The best order of 9 unequal ions in a linear harmonic trap

9 classical particles move on the x axis: 5 of kind A (charge q = 1, trap energy 0.5x²), 1 of kind B (charge q = 2, trap energy x²) and 3 of kind C (charge q = 4, trap energy 2x²). A pair at distance r adds qq′/r. Find the order in the ground state, and enclose its energy E₀.

Bounds, including the cost of other orders, are rounded outwards (lower ones down, upper ones up), and the closest rival's energy down and its slack up. Percentages come from the printed bounds.

Clusters first. Write each trap energy as kx²/2. The k total 19, so Lagrange's identity bounds the trap energy below by Σ_pairs kk′r²/38, and each pair can be minimized alone.
pair | number | energy | best r | minimum
AA | 10 | (1/38)r² + 1/r | 2.668 | 0.5621
AB | 5 | (1/19)r² + 2/r | 2.668 | 1.1243
AC | 15 | (2/19)r² + 4/r | 2.668 | 2.2485
BC | 3 | (4/19)r² + 8/r | 2.668 | 4.4971
CC | 3 | (8/19)r² + 16/r | 2.668 | 8.9941
So E₀ ≥ 85.44. The sum of a triple's three such pair energies has the minimum (certified as below) AAA 1.882 (×10), ABA 3.064 (×10), ACA 5.360 (×30), ACB 8.422 (×15), ACC 14.453 (×15), BCC 19.764 (×3), CCC 30.105 (×1). Each pair lies in 7 triples, and dividing the total by 7 gives E₀ ≥ 91.82. The 126 clusters of 4, divided by 21, give 97.48. The 126 clusters of 5, divided by 35, give 102.23.

In a fixed order each pair energy is convex in x′ − x, so it lies above its tangent at trial positions, a constant force qq′/r². The particles then decouple. With G the net force on one from the others, minimizing kx²/2 − Gx gives E ≥ E_trial − Σ (kx − G)²/(2k) for that whole order. Take AAACCCBAA at −3.79, −3.06, −2.44, −1.48, −0.17, 1.13, 2.25, 3.05, 3.78. For each later particle, a row gives the distance, the pair energy and the force on that particle.
A₁ | 0.73, 1.36986, 1.8765 | 1.35, 0.74074, 0.5487 | 2.31, 1.7316, 0.7496 | 3.62, 1.10497, 0.3052 | 4.92, 0.81301, 0.1652 | 6.04, 0.33113, 0.0548 | 6.84, 0.1462, 0.0214 | 7.57, 0.1321, 0.0175
A₂ | 0.62, 1.6129, 2.6015 | 1.58, 2.53165, 1.6023 | 2.89, 1.38408, 0.4789 | 4.19, 0.95465, 0.2278 | 5.31, 0.37665, 0.0709 | 6.11, 0.16367, 0.0268 | 6.84, 0.1462, 0.0214
A₃ | 0.96, 4.16667, 4.3403 | 2.27, 1.76211, 0.7763 | 3.57, 1.12045, 0.3139 | 4.69, 0.42644, 0.0909 | 5.49, 0.18215, 0.0332 | 6.22, 0.16077, 0.0258
C₄ | 1.31, 12.21374, 9.3235 | 2.61, 6.13027, 2.3488 | 3.73, 2.14477, 0.575 | 4.53, 0.883, 0.1949 | 5.26, 0.76046, 0.1446
C₅ | 1.3, 12.30769, 9.4675 | 2.42, 3.30579, 1.366 | 3.22, 1.24224, 0.3858 | 3.95, 1.01266, 0.2564
C₆ | 1.12, 7.14286, 6.3776 | 1.92, 2.08333, 1.0851 | 2.65, 1.50943, 0.5696
B₇ | 0.8, 2.5, 3.125 | 1.53, 1.30719, 0.8544
A₈ | 0.73, 1.36986, 1.8765
particle | G | kx | slack
A₁ | −3.7389 | −3.79 | 0.001306
A₂ | −3.1531 | −3.06 | 0.004334
A₃ | −2.4302 | −2.44 | 4.802×10⁻⁵
C₄ | −5.8946 | −5.92 | 8.065×10⁻⁵
C₅ | −0.5918 | −0.68 | 0.0009724
C₆ | 4.4909 | 4.52 | 0.0001059
B₇ | 4.5558 | 4.5 | 0.0007784
A₈ | 2.9957 | 3.05 | 0.001474
A₉ | 3.7662 | 3.78 | 9.522×10⁻⁵
The rows' pair energies sum to 6.36961 + 7.1698 + 7.81859 + 22.13224 + 17.86838 + 10.73562 + 3.80719 + 1.36986, and the trap adds 38.69100. The minimum for AAACCCBAA is therefore in [115.9530, 115.9623].

trial for AAACCCBAA | lower | upper | gap/E₀
equal spacing 0.9 from −3.7, matched to the equilibrium | 57 | 124 | 58%
equilibrium rounded to 0.1 | 112.9 | 116.2 | 2.8%
equilibrium rounded to 0.01 | 115.9530 | 115.9623 | 0.0080%
equilibrium rounded to 0.001 | 115.961554 | 115.961634 | 6.9×10⁻⁵%
Measured from the final upper bound, the cluster bounds leave 26%, 21%, 16% and 12%.

The closest rival, AAACCCABA, taken at −3.79, −3.06, −2.44, −1.48, −0.17, 1.13, 2.05, 2.8, 3.73, has the unbalanced forces 0.052, −0.092, 0.011, 0.035, 0.115, −0.183, 0.016, 0.032, 0.004, so it can't go below its energy less its slack, 116.113 − 0.013 = 116.1. Certifying all 252 orders (up to reflection) at their equilibria, in interval arithmetic, took 0.7 s. The table has the lowest 14 and the highest two.
rank | order | spacings | E, at least
1 | AAACCCBAA | 0.72, 0.62, 0.96, 1.31, 1.30, 1.12, 0.79, 0.73 | 115.961627
2 | AAACCCABA | 0.72, 0.62, 0.96, 1.31, 1.29, 0.92, 0.75, 0.93 | 116.112
3 | AAABCCCAA | 0.71, 0.60, 0.71, 1.07, 1.29, 1.34, 1.06, 0.76 | 116.207
4 | AAAACCCBA | 0.71, 0.60, 0.56, 0.90, 1.29, 1.32, 1.20, 0.95 | 116.245
5 | AABACCCAA | 0.72, 0.77, 0.70, 0.88, 1.28, 1.34, 1.06, 0.76 | 116.270
6 | AABCCACAA | 0.73, 0.79, 1.12, 1.29, 0.87, 0.90, 1.05, 0.75 | 116.271
7 | AAACCBCAA | 0.72, 0.62, 0.96, 1.30, 1.03, 1.07, 1.05, 0.75 | 116.322
8 | AAACCACBA | 0.72, 0.62, 0.96, 1.30, 0.86, 0.88, 1.19, 0.95 | 116.349
9 | AAACACCBA | 0.72, 0.62, 0.95, 0.87, 0.86, 1.31, 1.20, 0.95 | 116.361
10 | AABCACCAA | 0.73, 0.79, 1.11, 0.86, 0.86, 1.33, 1.06, 0.75 | 116.361
11 | AAACBCCAA | 0.72, 0.62, 0.95, 1.04, 1.03, 1.33, 1.06, 0.75 | 116.380
12 | AACACCABA | 0.75, 1.05, 0.90, 0.87, 1.28, 0.92, 0.75, 0.93 | 116.423
13 | AAACCCAAB | 0.72, 0.62, 0.96, 1.31, 1.29, 0.91, 0.57, 0.80 | 116.496
14 | AACCCAABA | 0.76, 1.06, 1.34, 1.28, 0.87, 0.53, 0.72, 0.92 | 116.506
251 | CAAAAABCC | 0.89, 0.49, 0.45, 0.44, 0.44, 0.58, 0.98, 1.43 | 121.72
252 | CBAAAAACC | 1.10, 0.61, 0.45, 0.44, 0.44, 0.45, 0.80, 1.42 | 121.94
The first equilibrium's energy is at most 115.961628. So 115.961627 ≤ E₀ ≤ 115.961628, and the ground state is AAACCCBAA. Any inequivalent order costs at least 0.15 more, about 0.13% of E₀.